Model of an ion on a combination sideband and a blue sideband: seventh level of a sector

A doublet (σz = ±1, σ₊ = σ₋† = |↑⟩⟨↓|) couples to untruncated oscillators a and b. In units of a's quantum,
H = a†a + 0.5b†b + 2.5σz + 0.2(abσ₊ + a†b†σ₋) + 0.6(a†σ₊ + aσ₋).
Enclose the seventh-lowest eigenvalue E among the states that H connects to |0,0,↓⟩ (no quanta in a, none in b).

Bounds are rounded outwards (lower ones down, upper ones up). Gaps and percentage errors come from the printed numbers.

abσ₊ annihilates |0,0,↓⟩, and a†σ₊ and a†b†σ₋ alternately generate |0,0,↓⟩, |1,0,↑⟩, |2,1,↓⟩, |3,1,↑⟩, |4,2,↓⟩, …. In this chain d(n) = ⟨n|H|n⟩ and β(n) = ⟨n−1|H|n⟩², counting sites from 0.
|2j,j,↓⟩: d(2j) = 2j + 0.5j − 2.5 = 2.5j − 2.5, β(2j) = 0.04j(2j).
|2j+1,j,↑⟩: d(2j+1) = (2j+1) + 0.5j + 2.5 = 2.5j + 3.5, β(2j+1) = 0.36(2j+1).
Thus d = −2.5, 3.5, 0, 6, 2.5, 8.5, 5, 11, … and β = 0, 0.36, 0.08, 1.08, 0.32, 1.8, 0.72, 2.52, ….

For any weight q > 0, a link can lower the energy by at most qψ(n)² + (β/q)ψ(n−1)², by a completed square. So H ≥ diag R, with R(n) = d(n) − q(n) − β(n+1)/q(n+1) and q(0) = 0. For the tail, q(2j) = 0.25(2j) and q(2j+1) = 0.64(2j+1) give
R(2j) = 2.5j − 2.5 − 0.25(2j) − 0.5625 = 2j − 3.0625,
R(2j+1) = 2.5j + 3.5 − 0.64(2j+1) − 0.16(j+1) = 1.06j + 2.7.
Beyond site 12, R(n) ≥ R(13) = 9.06 ≥ x = 6.732, so there the pivots of H − x, eliminated inwards by p(n) = d(n) − x − β(n+1)/p(n+1), are at least q(n). From q(13) = 8.32, rounding down:
p(12): 5.768 − 4.68/8.32 → 5.205
p(11): 9.268 − 2.88/5.205 → 8.714
p(10): 3.268 − 3.96/8.714 → 2.813
p(9): 6.768 − 2/2.813 → 6.057
p(8): 0.768 − 3.24/6.057 → 0.233
p(7): 4.268 − 1.28/0.233 → −1.226
p(6): −1.732 + 2.52/1.226 → 0.323
p(5): 1.768 − 0.72/0.323 → −0.462
p(4): −4.232 + 1.8/0.462 → −0.336
p(3): −0.732 + 0.32/0.336 → 0.22
p(2): −6.732 − 1.08/0.22 → −11.642
p(1): −3.232 + 0.08/11.642 → −3.226
p(0): −9.232 + 0.36/3.226 → −9.121
With six negative pivots, Sylvester's law of inertia allows at most six levels below x, so E ≥ 6.732.

Cutting the chain after site 12 can only raise each level (Ritz). At x = 6.734, rounding up:
p(12): 5.766 → 5.766
p(11): 9.266 − 2.88/5.766 → 8.767
p(10): 3.266 − 3.96/8.767 → 2.815
p(9): 6.766 − 2/2.815 → 6.056
p(8): 0.766 − 3.24/6.056 → 0.231
p(7): 4.266 − 1.28/0.231 → −1.275
p(6): −1.734 + 2.52/1.275 → 0.243
p(5): 1.766 − 0.72/0.243 → −1.196
p(4): −4.234 + 1.8/1.196 → −2.728
p(3): −0.734 + 0.32/2.728 → −0.616
p(2): −6.734 + 1.08/0.616 → −4.98
p(1): −3.234 + 0.08/4.98 → −3.217
p(0): −9.234 + 0.36/3.217 → −9.122
Seven are negative, so E < 6.734.

Likewise, with more digits and enough sites to converge, for levels 1 to 8:
level | uncoupled | lower | upper
1 | −2.5 | −2.5598 | −2.5597
2 | 0 | −0.1987 | −0.1986
3 | 2.5 | 2.1310 | 2.1311
4 | 3.5 | 3.5792 | 3.5793
5 | 5 | 4.4392 | 4.4393
6 | 6 | 6.2458 | 6.2459
7 | 7.5 | 6.7322 | 6.7323
8 | 8.5 | 8.9247 | 8.9248
Levels 6 and 7 stay at least 0.486 apart.

Levels 6 to 8 have the mean spacing D ≈ 1.34. Each row is a separate certificate, whose pivots keep more digits than the worked ones.
last site kept | lower (pivots) | upper (chain cut there) | gap/D | time
6 | 4.93 (tail) | 8.97 | 3.0 | 4 ms
7 | 4.93 (tail) | 8.93 | 3.0 | 3 ms
9 | 6.725 | 6.782 | 0.043 | 4 ms
11 | 6.73177 | 6.73271 | 7.0e-4 | 5 ms
13 | 6.7322087 | 6.7322130 | 3.2e-6 | 3 ms
15 | 6.7322111763 | 6.7322111849 | 6.4e-9 | 4 ms
(tail): set by the least R further out.

The uncertified eigenvector's largest weights are 84.4% on |8,4,↓⟩, 7.5% on |9,4,↑⟩ and 3.6% on |7,3,↑⟩, with ⟨a†a⟩ ≈ 8.02, ⟨b†b⟩ ≈ 3.95 and ⟨σz⟩ ≈ −0.770. Second-order perturbation theory about site 8 gives 7.5 − 1.28/3.5 − 3.24/6 ≈ 6.594, which is too low by 10% of D.